Handy–Bessis bounds for the potential −0.5/r + 5r + r² (five dimensions, ℓ = 1)

A particle in five dimensions has H = ½p² + V(r), with V = −0.5/r + 5r + r² and ħ = m = 1. Its angular momentum is ℓ = 1. Bound the lowest level of this sector, E₀.

Bounds, including derived ones, are rounded outwards (lower ones down, upper ones up). Widths and widening factors come from the printed numbers.

The reduced radial function u obeys −0.5u″ + Uu = Eu, with U = 3r⁻² − 0.5r⁻¹ + 5r + r², and vanishes at the origin like r³. The lowest state has no node, so μₜ = ∫rᵗ Gu dr, with G = r³, are the moments of a positive measure. For a test function Gh, (H − E)Gh = GR with
  R = −0.5h″ − 3r⁻¹h′ + (r² + 5r − 0.5r⁻¹ − E)h.
At E = E₀, ∫GRu dr = 0. Taking h = rᵗ gives
  μₜ₊₂ + 5μₜ₊₁ − Eμₜ − 0.5μₜ₋₁ − 0.5t(t + 5)μₜ₋₂ = 0
With μ₀ = 1, in terms of E, μ₁ and μ₋₁,
  μ₂ = E − 5μ₁ + 0.5μ₋₁
  μ₃ = 0.5 − 5E + 25μ₁ + Eμ₁ + 0.5μ₋₁
  μ₄ = 4.5 + 25E + E² − 124.5μ₁ − 10Eμ₁ − 2.5μ₋₁ + 0.5Eμ₋₁
  μ₅ = −22.5 − 124E − 10E² + 632μ₁ + 75Eμ₁ + E²μ₁ + 12.75μ₋₁ − 2Eμ₋₁

Their Hankel matrix must be positive, also when weighted by r⁻¹. For instance,
  μ₂ − μ₁² = E − 5μ₁ + 0.5μ₋₁ − μ₁² ≥ 0
  μ₁μ₃ − μ₂² = −E² + 0.5μ₁ + 5Eμ₁ − Eμ₋₁ + Eμ₁² + 5.5μ₁μ₋₁ − 0.25μ₋₁² ≥ 0
Where that fails, some h has R > 0, which the integral above forbids at E₀. At E = 10.5,
  h = r⁴ − 10r³ + 37.4r² − 62.1r + 38.9
  h′ = 4r³ − 30r² + 74.8r − 62.1
  h″ = 12r² − 60r + 74.8
  R = r⁶ − 5r⁵ − 23.1r⁴ + 229.4r³ − 677.3r² + 947.85r − 639.2 + 166.85r⁻¹
R is positive for r > 0, with minimum 0.072 at r ≈ 1.81. As h > 0 too, the local energy E + R/h exceeds E, and E₀ > 10.5 (Barta).
At E = 11.5,
  h = r⁶ − 12r⁵ + 56.3r⁴ − 126r³ + 122.5r² − 10.2r − 42.4
  h′ = 6r⁵ − 60r⁴ + 225.2r³ − 378r² + 245r − 10.2
  h″ = 30r⁴ − 240r³ + 675.6r² − 756r + 245
  R = r⁸ − 7r⁷ − 15.2r⁶ + 293r⁵ − 1181.95r⁴ + 2323.15r³ − 2452.55r² + 1356.05r − 364.8 + 51.8r⁻¹
R is positive for r > 0, with minimum 0.045 at r ≈ 1.31. Here h changes sign at r ≈ 2.00. Kept only where h < 0, so that hR < 0, the test function is a trial state of energy below E, so E₀ < 11.5.
The table has the best bounds found as more moments are used, each with an exactly checked h. Diagonalization guides the search for E. The interval's width is relative to the first excitation energy in this sector, E₁ − E₀ ≈ 4.52.

moments up to | matrix size | E₀ | width | seconds
r² | 2 | none | — | 0.02
r⁴ | 3 | ≥ 8.7 | — | 0.03
r⁶ | 4 | [10.66, 16.1] | 1.2 | 0.04
r⁸ | 5 | [10.68, 11.35] | 0.15 | 0.04
r¹⁰ | 6 | [10.91, 11.022] | 0.025 | 0.04
r¹² | 7 | [10.986, 11.018] | 0.0071 | 0.05
r¹⁴ | 8 | [10.9932, 10.9981] | 0.0011 | 0.08
r¹⁶ | 9 | [10.9941, 10.99506] | 2.1×10⁻⁴ | 0.08
r²⁰ | 11 | [10.9949141, 10.994933] | 4.2×10⁻⁶ | 0.1
r²⁴ | 13 | [10.99491723, 10.99491766] | 9.5×10⁻⁸ | 0.2

With moments up to r¹⁰: leaving out the matrix weighted by r⁻¹ widens the interval to [8.9, 19.3], by a factor of 93. Any positive factor may multiply both the measure and the test function, which changes the recursion. With moments up to r¹⁰, and factors scaled to the diagonalized state's size:

factor | E₀ | width
exp(−r) | [10.988, 11.032] | 0.0097
exp(−3r) | [10.9914, 11.001] | 0.0021
exp(−8r) | [10.984, 11.026] | 0.0093
exp(−0.5r²) | [10.9932, 10.9983] | 0.0011
exp(−1.3r²) | ≤ 10.994939 | —
exp(−3r²) | ≤ 11.16 | —

With the factor exp(−0.5r²),
  R = −0.5h″ + (r − 3r⁻¹)h′ + (0.5r² + 5r + 3.5 − 0.5r⁻¹ − E)h
  0.5μₜ₊₂ + 5μₜ₊₁ + [0.5(2t + 7) − E]μₜ − 0.5μₜ₋₁ − 0.5t(t + 5)μₜ₋₂ = 0
At E = 10.96,
  h = r⁶ + 100r⁵ − 860r⁴ + 2600r³ − 2800r² − 950r + 2925
  h′ = 6r⁵ + 500r⁴ − 3440r³ + 7800r² − 5600r − 950
  h″ = 30r⁴ + 2000r³ − 10320r² + 15600r − 5600
  R = 0.5r⁸ + 55r⁷ + 68.54r⁶ − 3246.5r⁵ + 14492.6r⁴ − 28141r³ + 26180.5r² − 9038r − 1745.5 + 1387.5r⁻¹
R is positive for r > 0, with minimum 1.3 at r ≈ 1.54. Also h > 0, so E₀ > 10.96.
At E = 11,
  h = r⁶ − 12r⁵ + 58.3r⁴ − 140.2r³ + 152.2r² − 15.2r − 72.916
  h′ = 6r⁵ − 60r⁴ + 233.2r³ − 420.6r² + 304.4r − 15.2
  h″ = 30r⁴ − 240r³ + 699.6r² − 841.2r + 304.4
  R = 0.5r⁸ − r⁷ − 32.35r⁶ + 250.9r⁵ − 855.95r⁴ + 1655.15r³ − 1928.858r² + 1340.52r − 510.93 + 82.058r⁻¹
R is positive for r > 0, with minimum 0.011 at r ≈ 1.22. Here h changes sign at r ≈ 2.74, so E₀ < 11.

moments up to | E₀ with this factor | width | seconds
r² | none | — | 0.01
r⁴ | [10.68, 14.2] | 0.78 | 0.03
r⁶ | [10.84, 11.26] | 0.093 | 0.03
r⁸ | [10.969, 10.9983] | 0.0065 | 0.03
r¹⁰ | [10.9932, 10.9983] | 0.0011 | 0.04
r¹² | [10.99485, 10.99506] | 4.6×10⁻⁵ | 0.06
r¹⁴ | [10.994892, 10.994924] | 7.1×10⁻⁶ | 0.06
r¹⁶ | [10.9949167, 10.9949182] | 3.3×10⁻⁷ | 0.08
r²⁰ | [10.99491749, 10.99491751] | 4.4×10⁻⁹ | 0.1

E₀ is concave in the coefficient of r⁻¹ in V, with slope ⟨r⁻¹⟩. The same method gives E₀ ≥ 10.8002707 at −0.7 and E₀ ≥ 11.1880847 at −0.3. The chords to E₀ ≤ 10.99491751 at −0.5 put ⟨r⁻¹⟩ in [0.9658, 0.9733], and diagonalization gives 0.9695.

Perturbation theory about the Coulomb potential −9/r, whose lowest state is r³ exp(−3r), multiplies that state by 1 + h₁ + h₂ + …, with
  h₁ = (51r − 19r² − 2r³)/18
  h₂ = (104035r² − 79180r³ + 9000r⁴ + 3528r⁵ + 180r⁶)/29160
Its partial sums, of the terms as rounded, compare with the best bounds on E₀ as follows.

order | energy term | sum | (sum − nearer bound)/(E₁ − E₀)
0 and 1 | 205/18 ≈ 11.389 | 11.389 | 0.087
2 | −5195/5832 ≈ −0.891 | 10.498 | −0.11
3 | ≈ 2.042 | 12.540 | 0.34
4 | ≈ −9.028 | 3.512 | −1.7
5 | ≈ 52.611 | 56.123 | 10
6 | ≈ −364.870 | −308.747 | −71

Let E* be the lowest level for ℓ = 2. With test functions r⁴ exp(−0.5r²) h,
  R = −0.5h″ + (r − 4r⁻¹)h′ + (0.5r² + 5r + 4.5 − 0.5r⁻¹ − E)h
  0.5μₜ₊₂ + 5μₜ₊₁ + [0.5(2t + 9) − E]μₜ − 0.5μₜ₋₁ − 0.5t(t + 7)μₜ₋₂ = 0
  μ₂ = −9 + 2E − 10μ₁ + μ₋₁
  μ₃ = 91 − 20E + 89μ₁ + 2Eμ₁ − 2μ₋₁
  μ₄ = −775 + 156E + 4E² − 759μ₁ − 40Eμ₁ + 7μ₋₁ + 2Eμ₋₁
At E = 13.36,
  h = r⁴ − 14r³ + 75r² − 175r + 151.4
  h′ = 4r³ − 42r² + 150r − 175
  h″ = 12r² − 84r + 150
  R = 0.5r⁶ − 2r⁵ − 37.36r⁴ + 369.04r³ − 1328.8r² + 2305r − 1928.904 + 624.3r⁻¹
R is positive for r > 0, with minimum 0.41 at r ≈ 1.13. Also h > 0, so E* > 13.36.
At E = 13.53,
  h = r⁶ − 12.6r⁵ + 64.2r⁴ − 162r³ + 186.2r² − 27.13r − 87.31
  h′ = 6r⁵ − 63r⁴ + 256.8r³ − 486r² + 372.4r − 27.13
  h″ = 30r⁴ − 252r³ + 770.4r² − 972r + 372.4
  R = 0.5r⁸ − 1.3r⁷ − 33.93r⁶ + 290.278r⁵ − 1072.526r⁴ + 2240.195r³ − 2819.691r² + 2118.2039r − 873.8257 + 152.175r⁻¹
R is positive for r > 0, with minimum 0.016 at r ≈ 1.30. Here h changes sign at r ≈ 2.87, so E* < 13.53.
Moments up to r²⁰ put E* in [13.52486983, 13.52486985], and E* − E₀ in [2.52995232, 2.52995236].